A sum of squares for two coupled anharmonic coordinates

(a) A particle in two dimensions has H = −∇² + V with V = x⁴ + y⁴ + xy/2 (ħ²/2m = 1). E₀ is its lowest energy. Enclose E₀ between a sum of squares and a Gaussian.
(b) As in (a), with V = x⁴ + 9y⁴ + xy/2.

Bounds are rounded outwards (lower ones down, upper ones up). Gaps and percentages come from the rounded numbers as printed.

(a) For any real vector field W, H = ΣAᵢ†Aᵢ + U with Aᵢ = ∂ᵢ + Wᵢ and U = V + div W − |W|². So E₀ ≥ min U.

W = (x, y) has div W = 2 and |W|² = x² + y², so
  U = x⁴ + y⁴ − x² + xy/2 − y² + 2
    = (x² − y²/4 − 1/2)² + (15/16)(y² − 2/3)² + (1/2)(xy + 1/2)² + 29/24
and E₀ ≥ 29/24 > 1.20.

W = (x + y/8, x/8 + y) has div W = 2 and |W|² = 65x²/64 + xy/2 + 65y²/64, so
  U = x⁴ + y⁴ − 65x²/64 − 65y²/64 + 2
    = (x² − y²/16 − 65/128)² + (255/256)(y² − 13/24)² + x²y²/8 + 2227/1536
and E₀ ≥ 2227/1536 > 1.44.

Upper bound. Let ψ² be Gaussian with covariance C = [[α, κ], [κ, β]] and mean 0, so that its kinetic energy is tr C⁻¹/4. Here ⟨V⟩ = 3α² + 3β² + κ/2. With α = 1/3, β = 1/3 and κ = 0, E₀ ≤ (3/4 + 3/4) + (1/3 + 1/3) = 13/6 < 2.17.

So 1.44 ≤ E₀ ≤ 2.17, a gap of 34% of the zero-point energy (2.15). Numerically (uncertified) E₀ ≈ 2.115. On the same scale the lower bounds 1.20 and 1.44 miss it by 43% and 31%, and the upper by 2.6%.

(b) W = (x, y) has div W = 2 and |W|² = x² + y², so
  U = x⁴ + 9y⁴ − x² + xy/2 − y² + 2
    = (x² − y²/2 − 1/2)² + (35/4)(y² − 3/35)² + (xy + 1/4)² + 909/560
and E₀ ≥ 909/560 > 1.62.

W = (x, 2y) has div W = 3 and |W|² = x² + 4y², so
  U = x⁴ + 9y⁴ − x² + xy/2 − 4y² + 3
    = (x² − y²/2 − 1/2)² + (35/4)(y² − 9/35)² + (xy + 1/4)² + 1181/560
and E₀ ≥ 1181/560 > 2.10.

W = (x + y/12, x/12 + 2y) has div W = 3 and |W|² = 145x²/144 + xy/2 + 577y²/144, so
  U = x⁴ + 9y⁴ − 145x²/144 − 577y²/144 + 3
    = (x² − y²/4 − 145/288)² + (143/16)(y² − 223/936)² + x²y²/2 + 100603/44928
and E₀ ≥ 100603/44928 > 2.23.

Upper bound. Here ⟨V⟩ = 3α² + 27β² + κ/2. With α = 1/3, β = 1/6 and κ = 0, E₀ ≤ (3/4 + 3/2) + (1/3 + 3/4) = 10/3 < 3.34.

So 2.23 ≤ E₀ ≤ 3.34, a gap of 34% of the zero-point energy (3.27). Numerically (uncertified) E₀ ≈ 3.264. On the same scale the lower bounds 1.62, 2.10 and 2.23 miss it by 50%, 36% and 32%, and the upper by 2.3%.